The anatomy of a DQG certificate for the nitrate radical (NO₃) with N–O at 2.1 Å, (11e, 10o)

The model geometry is planar D3h, with these bond lengths in Å: each N–O 1.22. From there N–O1, N–O2 and N–O3 are set to 2.1 Å, the pieces moving rigidly. H is the Coulomb Hamiltonian of 11 electrons in the 10 natural orbitals of a ²A₂ CASSCF/cc-pVDZ solution, with 10 inner orbitals (5 a₁, 1 a₂, 2 b₁, 2 b₂) kept full. This finite model is defined by its integrals in double precision, and its lower bounds say nothing about the continuum.

Orbitals (C2v labels; main atomic weights):
1 (a₁): N 2s
2 (a₁): σ(N–O1); N 2p 45%, O1 2p 38%
3 (b₂): σ(N–O2, N–O3); O2/O3 2p 52%, N 2p 45%
4 (a₁): nonbonding; O2/O3 2p 100%
5 (b₂): nonbonding; O1 2p 75%, O2/O3 2p 25%
6 (b₁): N 2pπ
7 (b₂): nonbonding; O2/O3 2p 81%, O1 2p 19%
8 (a₁): σ*(N–O); O2/O3 2p 69%, O1 2p 29%
9 (b₂): σ*(N–O2, N–O3); N 2p 54%, O2/O3 2p 43%
10 (a₁): σ*(N–O1); N 2p 54%, O1 2p 32%

The determinant Φ with occupations |2202122000⟩ and unpaired spins up lies at −277.9963 hartree. E is H's lowest doublet eigenvalue, in millihartree (mEh) from there, and −E will be called the correlation energy. Which spin and symmetry blocks of the D, Q and G conditions carry the lower bound, and which squares hold its slack?

Energy bounds are rounded outwards (lower ones down, upper ones up). The gaps and percentages that follow come from the printed numbers, except the channels' shares in Φ and Ψ, which are rounded to add up to 100%.

⟨H⟩ is linear in the one- and two-electron density matrices (the moments), so its minimum under conditions that every state obeys is a lower bound, here certified in interval arithmetic. The minimizing moments are called the optimum. With annihilators a, occupations n = a†a and their total N, ⟨B†B⟩ ≥ 0 for any linear combination B of monomials aa (D), a†a† (Q) or a†a (G). The moments are averaged over the doublet (Φ's and Ψ's below, too), and obey the sum rules ⟨S²⟩ = 3/4 and ⟨X(N − 11)⟩ = 0 for X = 1 or a†a. So the 11 electrons form 35/2 singlet and 75/2 triplet pairs, and the 9 holes 12 and 24. The singlet operators are P(p,q) = (a_p↑a_q↓ + a_q↑a_p↓)/√2, P(p,p) = a_p↑a_p↓ and C(p,q) = (a†_p↑a_q↑ + a†_p↓a_q↓)/√2, and the triplets are represented by R(p,q) = a_p↑a_q↑ and M(p,q) = a†_p↑a_q↓. Each condition thus splits into a singlet and a triplet channel, which are matrices with a row for each operator.

Full CI (6,416 ²A₂ functions) gives a state Ψ with the leading weights |2222110100⟩ 0.118, |2220112100⟩ 0.114, |2221111010⟩ 0.040, |2211111200⟩ 0.037, |2122110101⟩ 0.035, |2120112101⟩ 0.034 and occupations 1.996, 1.502, 1.455, 1.008, 1.004, 1.000, 0.995, 0.991, 0.551, 0.499. By symmetry Φ has no weight in it, so the correlation energy here includes a change of configuration. Another doublet lies at most about 0.23 mEh higher, so an optimum may resemble a mixture of states more than Ψ. Ψ proves E ≤ −745.6 and is numerically exact, so a lower bound's gap to that is its own slack. DQG gives E ≥ −795.4 in 2.0 s, a gap of 49.8 mEh, or 6.7% of the correlation energy.

The multipliers found write H − L = Σ w B†B, with L the bound and w ≥ 0 in mEh, up to the sum rules and the spin average. So in Φ the squares add up to −L = 795.4 mEh. These are the largest, with the leading terms of each normalized B (all such details are uncertified).
block | terms of B that annihilate Φ | its other terms | w | ⟨B†B⟩ in Φ | product
G singlet A₁ | −0.33 C(8,10) + 0.33 C(2,8) + 0.31 C(7,5) + … | 0.34 C(5,5) + 0.32 C(5,7) − 0.27 C(4,4) + 0.22 C(8,2) + 0.17 C(2,2) + … | 1306 | 0.14 | 183
G singlet B₂ | 0.41 C(4,7) + 0.41 C(7,4) − 0.31 C(3,8) + … | −0.16 C(3,4) − 0.16 C(5,4) + 0.15 C(8,5) + 0.14 C(3,2) − 0.11 C(8,7) + … | 1303 | 0.10 | 130
G singlet A₁ | 0.27 C(1,8) − 0.21 C(10,10) − 0.20 C(3,3) + … | 0.63 C(6,6) + 0.27 C(7,7) + 0.24 C(4,4) + 0.23 C(5,5) − 0.21 C(1,1) + … | 69.3 | 1.4 | 97.0
G singlet A₁ | 0.42 C(2,10) − 0.42 C(3,9) − 0.25 C(8,8) + … | 0.39 C(6,6) − 0.28 C(7,7) − 0.27 C(5,5) − 0.27 C(4,4) + 0.24 C(10,2) + … | 1118 | 0.056 | 62.6
That is 59% of the sum.

In Ψ they add up to the gap, and the bound would be exact if every B annihilated Ψ. These are the largest there.
block | terms of B that annihilate Φ | its other terms | w | ⟨B†B⟩ in Ψ | product
G singlet A₁ | 0.42 C(2,10) − 0.42 C(3,9) − 0.25 C(8,8) + … | 0.39 C(6,6) − 0.28 C(7,7) − 0.27 C(5,5) − 0.27 C(4,4) + 0.24 C(10,2) + … | 1118 | 0.0043 | 4.81
G triplet A₁ | 0.88 M(1,1) − 0.29 M(1,8) + 0.21 M(2,10) + … | −0.08 M(10,2) + 0.03 M(5,5) + 0.02 M(3,5) + 0.01 M(8,4) + 0.01 M(8,1) + … | 414 | 0.0087 | 3.60
G triplet B₂ | 0.67 M(1,9) + 0.50 M(1,3) + 0.31 M(3,10) + … | 0.10 M(3,2) + 0.06 M(9,2) − 0.05 M(9,4) + 0.05 M(8,5) + 0.04 M(3,4) + … | 121 | 0.028 | 3.39
G triplet A₁ | 0.49 M(2,10) − 0.48 M(3,9) − 0.34 M(1,1) + … | −0.20 M(10,2) + 0.04 M(8,4) + … | 49.7 | 0.063 | 3.13
That is 30% of the sum.

Each channel's share of those two sums, over all its squares before rounding, and the bound without it:
channel | rows | in Φ | in Ψ | E ≥ without it | factor on the gap
D singlet | 55 | 5% | 4% | −797.6 | ×1.04
D triplet | 45 | < 1% | < 1% | −795.4 | ×1.00
Q singlet | 55 | 15% | 10% | −849.9 | ×2.09
Q triplet | 45 | 1% | 2% | −795.5 | ×1.00
G singlet | 100 | 77% | 38% | −3443 | ×54.2
G triplet | 100 | 2% | 46% | −818.3 | ×1.46

Without the G singlet, the optimum violates G, for example on orbitals 6 [N 2pπ] and 7 [nonbonding]. Take B₁ = n₆↑, B₂ = n₆↓ and B₃ = n₇↑.
rounded mean of | Ψ | optimum
B₁†B₁ = n₆↑ | 0.500 | 0.504
B₂†B₂ = n₆↓ | 0.500 | 0.504
B₃†B₃ = n₇↑ | 0.497 | 0.503
B₁†B₂ = n₆↑n₆↓ | 0.000 | 0.007
B₁†B₃ = n₆↑n₇↑ | 0.194 | 0.479
B₂†B₃ = n₆↓n₇↑ | 0.303 | 0.503
For B = B₁ + B₂ − B₃, the last column gives ⟨B†B⟩ = 0.504 + 0.504 + 0.503 + 2×0.007 − 2×0.479 − 2×0.503 = −0.439, against 0.503 in Ψ.

Without the Q singlet, the optimum violates Q, for example on orbitals 1 [N 2s] and 6 [N 2pπ]. Take B₁ = a†₁↑a†₁↓ and B₂ = a†₆↑a†₆↓.
rounded mean of | Ψ | optimum
B₁†B₁ = (1−n₁↑)(1−n₁↓) = 1 − n₁↑ − n₁↓ + n₁↑n₁↓ | 0.001 | 0.037
B₂†B₂ = (1−n₆↑)(1−n₆↓) = 1 − n₆↑ − n₆↓ + n₆↑n₆↓ | 0.000 | 0.008
B₁†B₂ = a₁↓a₁↑a†₆↑a†₆↓ = a†₆↑a†₆↓a₁↓a₁↑ | 0.000 | −0.126
In the last column the cross term's size exceeds the Cauchy–Schwarz limit √(0.037×0.008) = 0.017. For B = B₁ + B₂, ⟨B†B⟩ = 0.037 + 0.008 − 2×0.126 = −0.207, against 0.001 in Ψ.

Without the G triplet, the optimum violates G, for example on orbitals 9 [σ*(N–O2, N–O3)] and 10 [σ*(N–O1)]. Take B₁ = a†₁₀↑a₁₀↓ and B₂ = a†₉↑a₉↓.
rounded mean of | Ψ | optimum
B₁†B₁ = (1−n₁₀↑)n₁₀↓ = n₁₀↓ − n₁₀↑n₁₀↓ | 0.127 | 0.004
B₂†B₂ = (1−n₉↑)n₉↓ = n₉↓ − n₉↑n₉↓ | 0.152 | −0.011
B₁†B₂ = a†₁₀↓a₁₀↑a†₉↑a₉↓ = a†₉↑a†₁₀↓a₁₀↑a₉↓ | −0.022 | −0.092
The last column's −0.011 for B₂ is already impossible, and the cross term makes it worse. For B = B₁ + B₂, ⟨B†B⟩ = 0.004 − 0.011 − 2×0.092 = −0.191, against 0.235 in Ψ.

Without the D singlet, the optimum violates D, for example on orbital 6 [N 2pπ]. For B = a₆↓a₆↑, B†B = n₆↑n₆↓ has the rounded mean 0.000 in Ψ, but −0.020 in that optimum.

Dropping a single symmetry block of G gives these lower bounds, and factors on the gap.
symmetry | rows | singlet | triplet
A₁ | 42 | −3352 (×52.3) | −817.2 (×1.44)
A₂ | 8 | −795.5 (×1.00) | −795.4 (×1.00)
B₁ | 10 | −795.5 (×1.00) | −795.4 (×1.00)
B₂ | 40 | −1975 (×24.7) | −797.4 (×1.04)